Which solvable potential comes closest to the Haken exciton potential?

In the continuum in three dimensions, H = −½∇² + V(r) in atomic units, with V(r) = −(1 + 0.5(e^(−2r) + e^(−4r)))/r. With n radial nodes, bound the levels (n = 2, ℓ = 1), (n = 0, ℓ = 4), (n = 3, ℓ = 0) and (n = 0, ℓ = 6) by pointwise comparison with solvable potentials. Errors, in brackets, are relative to the binding energy.

Bounds are rounded outwards (lower ones down, upper ones up). Errors and the gap come from the printed numbers; errors marked "under" are worst cases, rounded up.

Let U be V plus the centrifugal term. If U − W ≥ c everywhere, min–max puts each level above c plus W's level, and U − W ≤ c puts it below. Each c is proved in interval arithmetic, for rounded parameters. Only some of the forms tried are listed. On each side the last is the best, leaving aside any that barely improves on a simpler one. Errors are measured from the middle of the node count's interval.

For n = 2, ℓ = 1, U = −(1 + 0.5(e^(−2r) + e^(−4r)))/r + 1/r², and a validated node count gives −0.031522 < E < −0.031521.
- The Kratzer form, W = ½[s(s − 1)/r² − b/r], has the level ½[−b²/(2n + 2s)²]. With s = 1.9 and b = 1.96: W = 0.855/r² − 0.98/r and U − W ≥ −0.00069, tightest at r ≈ 15. Adding ½[−(1.96/7.8)²] ≈ −0.031571 gives E ≥ −0.03227 (2.4%).
- The oscillator form, W = ½[s(s − 1)/r² + b²r²], has the level ½[b(4n + 2s + 1)]. With s = 2 and b = 0.00363: W = 1/r² + 0.00000658845r² and U − W ≤ −0.03542, tightest at r ≈ 42. Adding ½[0.00363·13] ≈ 0.02360 gives E ≤ −0.0118 (63%).
- Coulomb, with s = 2 and b = 2: W = 1/r² − 1/r and U − W ≤ 0, tightest at r = ∞. Adding ½[−(2/8)²] ≈ −0.031250 gives E ≤ −0.03125 (0.86%).
- From above, the search found no gain from moving s away from 2 in the Coulomb and oscillator forms.
The gap is 3.2%. This is how far the two best curves lie from U:
r | 2.8 | 12 | 24 | 30 | 39
probability inside r | 2% | 15% | 52% | 83% | 98%
Kratzer, below | 0.01138 | 0.00003 | 0.00011 | 0.00018 | 0.00027
Coulomb, above | 0.00066 | 2×10⁻¹² | under 10⁻¹² | under 10⁻¹² | under 10⁻¹²

For n = 0, ℓ = 4, U = −(1 + 0.5(e^(−2r) + e^(−4r)))/r + 10/r², and a validated node count gives −0.0200000004 < E < −0.0200000003.
- Kratzer, with s = 4.97 and b = 1.98: W = 9.86545/r² − 0.99/r and U − W ≥ −0.0001859, tightest at r ≈ 27. Adding ½[−(1.98/9.94)²] ≈ −0.0198394 gives E ≥ −0.020026 (0.13%).
- Oscillator, with s = 5 and b = 0.00611: W = 10/r² + 0.00001866605r² and U − W ≤ −0.05013, tightest at r ≈ 30. Adding ½[0.00611·11] ≈ 0.03361 gives E ≤ −0.0165 (18%).
- Coulomb, with s = 5 and b = 2: W = 10/r² − 1/r and U − W ≤ 0, tightest at r = ∞. Adding ½[−(2/10)²] ≈ −0.020000000000 gives E ≤ −0.02000000000 (1.7×10⁻⁶%).

For n = 3, ℓ = 0, U = −(1 + 0.5(e^(−2r) + e^(−4r)))/r, and a validated node count gives −0.03416 < E < −0.03415.
- Kratzer, with s = 0.6 and b = 2.06: W = −0.12/r² − 1.03/r and U − W ≥ 0, tightest at r = ∞. Adding ½[−(2.06/7.2)²] ≈ −0.04093 gives E ≥ −0.0410 (20%).
- The Eckart form, W = ½[s(s − 1)α²/sinh²(αr) − bα coth(αr)], has the level ½[−b²/(2n + 2s)² − α²(n + s)²] if b > 2α(n + s)². With α = 0.028, s = 0.73 and b = 2.2: W = −0.0000772632/sinh²(0.028r) − 0.0308 coth(0.028r) and U − W ≥ 0.01085, tightest at r ≈ 0.29 and 20. Adding ½[−(2.2/7.46)² − 0.10444²] ≈ −0.04894 gives E ≥ −0.0381 (12%).
- Coulomb, with s = 1 and b = 2: W = −1/r and U − W ≤ 0, tightest at r = ∞. Adding ½[−(2/8)²] ≈ −0.03125 gives E ≤ −0.0312 (8.7%).

For n = 0, ℓ = 6, U = −(1 + 0.5(e^(−2r) + e^(−4r)))/r + 21/r², and a validated node count gives −0.0102040817 < E < −0.0102040816.
- Kratzer, with s = 6.97 and b = 1.98: W = 20.80545/r² − 0.99/r and U − W ≥ −0.0001286, tightest at r ≈ 39. Adding ½[−(1.98/13.94)²] ≈ −0.0100873 gives E ≥ −0.010216 (0.12%).
- Oscillator, with s = 7 and b = 0.00242: W = 21/r² + 0.0000029282r² and U − W ≤ −0.02703, tightest at r ≈ 56. Adding ½[0.00242·15] ≈ 0.01815 gives E ≤ −0.0088 (14%).
- Coulomb, with s = 7 and b = 2: W = 21/r² − 1/r and U − W ≤ 0, tightest at r = ∞. Adding ½[−(2/14)²] ≈ −0.010204081633 gives E ≤ −0.01020408163 (under 7×10⁻⁷%).

By these comparisons, the step from (n = 3, ℓ = 0) up to (n = 2, ℓ = 1) is between −0.0011 and 0.0069, which leaves their order open.